Casimir bounds for spins 3/2 on a triangle of triangles

All 9 sites have spin s = 3/2. H = Σ J Sᵢ·Sⱼ over 12 bonds:
J = 2 on 1–9, 3–4, 6–7
J = 1 on 1–2, 1–3, 2–3, 4–5, 4–6, 5–6, 7–8, 7–9, 8–9
Bound E₀, the lowest of its 262,144 energies, by splitting H into solvable pieces.

Bounds are rounded outwards (lower ones down, upper ones up). Gaps, the slack and its shares come from the printed numbers.

If H is a sum of pieces, E₀ is at least the sum of their lowest eigenvalues. S(A) sums the spins on the sites A, so S(A)² = Σ s(s+1) + 2Σ Sᵢ·Sⱼ. Two such spins of sizes a and b, coupled to c (written a ⊗ b → c), have S(A)·S(B) = [c(c+1) − a(a+1) − b(b+1)]/2. Images are under the 6 symmetries generated by (1 3)(4 9)(5 8)(6 7) and (1 4 7)(2 5 8)(3 6 9).

Minimizing each bond, E₀ ≥ −9×(3/2)×(3/2 + 1) − 3×2×(3/2)×(3/2 + 1) = −56.25. That would need S₁·S(2,3,9) = −3×3.75 = −11.25, below its minimum −8.25.

A star is a site with some of its neighbours. A linear program shares the couplings among stars:
  0.5 S₁·S(2,3,9) ≥ −0.5×(3/2)×(9/2 + 1) = −4.125; likewise S₃·S(1,2,4), S₄·S(3,5,6), S₆·S(4,5,7), S₇·S(6,8,9) and S₉·S(1,7,8)
  0.5 S₁·S(2,9) ≥ −0.5×(3/2)×(3 + 1) = −3; likewise S₃·S(2,4), S₄·S(3,5), S₆·S(5,7), S₇·S(6,8) and S₉·S(1,8)
Pairs in several pieces get their full J: 2×0.5 = 1 on 1–2, 1–3; 4×0.5 = 2 on 1–9 (and pairs equivalent by symmetry). So E₀ ≥ −6×4.125 − 6×3 = −42.75. No weights do better: ⟨Sᵢ·Sⱼ⟩ = −2.25 on 1–2, 1–3, 2–3, 4–5, 4–6, 5–6, 7–8, 7–9, 8–9; −3.75 on 1–9, 3–4, 6–7 obeys all such inequalities at this energy. But it makes S(1,2,3)² = 11.25 + 2×(−3×2.25) = −2.25, below its minimum 0.75.

Adding triangles:
  0.5 S(1,2,3)² ≥ 0.5×(1/2)×(3/2) = 0.375; likewise S(4,5,6)² and S(7,8,9)²
  2 S₁·S₉ ≥ −2×(3/2)×(3/2 + 1) = −7.5; likewise S₃·S₄ and S₆·S₇
Subtract the squares' s(s+1) terms, 4.5×3.75 = 16.875. So E₀ ≥ 3×0.375 − 3×7.5 − 16.875 = −38.25.

S(A)², S(B)² and S(A)·S(B) commute, so mixed pieces are solvable too, bonded or not:
  (5/8) S₁·S(2,3,9) + (15/112) S(2,3,9)² is least at 3/2 ⊗ 7/2 → 2: (5/8)×(−27/4) + (15/112)×(63/4) = −135/64 [6 images]
  (3/32) S(1,9)·S(2,8) + (3/16) S(1,9)² is least at 1 ⊗ 3 → 2: (3/32)×(−4) + (3/16)×2 = 0 [3 images]
  −(1/4) S(1,9)·S(3,4) + (3/32) S(1,9)² + (3/32) S(3,4)² is least at 3 ⊗ 3 → 6: −(1/4)×9 + (3/32)×12 + (3/32)×12 = 0 [3 images]
  −(1/56) S₁·S(7,8) + (3/448) S(7,8)² is least at 3/2 ⊗ 2 → 7/2: −(1/56)×3 + (3/448)×6 = −3/224 [6 images]
  −(11/32) S₂·S(4,9) + (1/8) S(4,9)² is least at 3/2 ⊗ 2 → 7/2: −(11/32)×3 + (1/8)×6 = −9/32 [3 images]
Pairs in several pieces get their full J: 5/8 + 15/56 + 3/32 + 3/224 = 1 on 1–2; 2×5/8 − 1/4 = 1 on 1–3; 15/56 − 1/56 − 1/4 = 0 on 1–4; 1/4 − 1/4 = 0 on 1–6; 15/56 + 3/32 − 1/56 − 11/32 = 0 on 1–8; 2×5/8 + 3/8 + 2×3/16 = 2 on 1–9 (and pairs equivalent by symmetry). Subtract the squares' s(s+1) terms, (615/112)×(15/4) = 9225/448. So E₀ ≥ −6×135/64 − 6×3/224 − 3×9/32 − 9225/448 = −2187/64.

Any state's mean energy bounds E₀ from above. A collinear state with 3, 6, 9 down frustrates 1–2, 4–5, 7–8 and gives −3×4.5 − 6×2.25 + 3×2.25 = −20.25. In a coupled state Sᵢ acts as gᵢS(A) (projection theorem), with g = 1 at first. Joining A to B adds the energy K times the product S(A)·S(B), where K = Σ J gᵢgⱼ over the bonds between them:
  Align S(2,9) to 3: g = 1/2.
  S₁ with S(2,9), 3/2 ⊗ 3 → 3/2: product (3.75 − 3.75 − 12)/2 = −6, K = 1×(1/2) + 2×(1/2) = 1.5, energy −9; g scales by (3.75 − 6)/3.75 = −3/5 and 8/5.
  S(1,2,9) with S₈, 3/2 ⊗ 3/2 → 1: product (2 − 3.75 − 3.75)/2 = −2.75, K = 1×(4/5) = 0.8, energy −2.2; g scales by 1/2 and 1/2.
  S(1,2,8,9) with S₆, 1 ⊗ 3/2 → 5/2: product (8.75 − 2 − 3.75)/2 = 1.5, K = 0, energy 0; g scales by (2 + 1.5)/8.75 = 2/5 and 3/5.
  S(1,2,6,8,9) with S₇, 5/2 ⊗ 3/2 → 1: product (2 − 8.75 − 3.75)/2 = −5.25, K = 2×(3/5) + 1×(1/5) + 1×(4/25) = 1.56, energy −8.19; g scales by (8.75 − 5.25)/2 = 7/4 and −3/4.
  S(1,2,6,7,8,9) with S₅, 1 ⊗ 3/2 → 1/2: product (0.75 − 2 − 3.75)/2 = −2.5, K = 1×(21/20) = 1.05, energy −2.625; g scales by (2 − 2.5)/0.75 = −2/3 and 5/3.
  S(1,2,5…9) with S₃, 1/2 ⊗ 3/2 → 2: product (6 − 0.75 − 3.75)/2 = 0.75, K = 1×(7/50) + 1×(−14/75) = −7/150, energy −0.035; g scales by (0.75 + 0.75)/6 = 1/4 and 3/4.
  S(1,2,3,5…9) with S₄, 2 ⊗ 3/2 → 1/2: product (0.75 − 6 − 3.75)/2 = −4.5, K = 2×(3/4) + 1×(5/12) + 1×(−7/40) = 209/120, energy −7.8375.
So E₀ ≤ −9 − 2.2 − 8.19 − 2.625 − 0.035 − 7.8375 = −29.8875, with S = 1/2.

method | certified E₀ | relative gap to −31.490
12 bonds | ≥ −56.250 | 79%
+ 27 stars | ≥ −42.750 | 36%
+ 3 triangles | ≥ −38.250 | 21%
21 pieces as above | ≥ −34.172 | 8.5%
SDP, ⟨O†O⟩ ≥ 0 for O linear in the spins (8 moments, <0.1 s) | ≥ −39.376 | 25%
SDP, O quadratic (132 moments, 0.1 s) | ≥ −32.254 | 2.4%
collinear | ≤ −20.250 | 36%
coupled | ≤ −29.887 | 5.1%
matrix-product state (80 multiplets kept, S = 1/2, 2 s) | ≤ −31.490 | 0

Uncertified ⟨Sᵢ·Sⱼ⟩, averaged over images, in the matrix-product state (coupled state in brackets): −1.85 (−1.82) on 1–2, −0.29 (0.02) on 1–3, −3.25 (−3.18) on 1–9. The last split's slack, −31.49 + 34.172 = 2.682, divides among its pieces by how far their means in that state (from unrounded correlations) exceed their minima:
piece | mean | minimum | share with images
0.625 S₁·S(2,3,9) + (15/112) S(2,3,9)² | −1.913 | −135/64 | 44%
−(11/32) S₂·S(4,9) + 0.125 S(4,9)² | −0.08 | −9/32 | 23%
−0.25 S(1,9)·S(3,4) + (3/32) S(1,9)² + (3/32) S(3,4)² | 0.19 | 0 | 21%
(3/32) S(1,9)·S(2,8) + 0.1875 S(1,9)² | 0.089 | 0 | 10%
−(1/56) S₁·S(7,8) + (3/448) S(7,8)² | −0.004 | −3/224 | 2%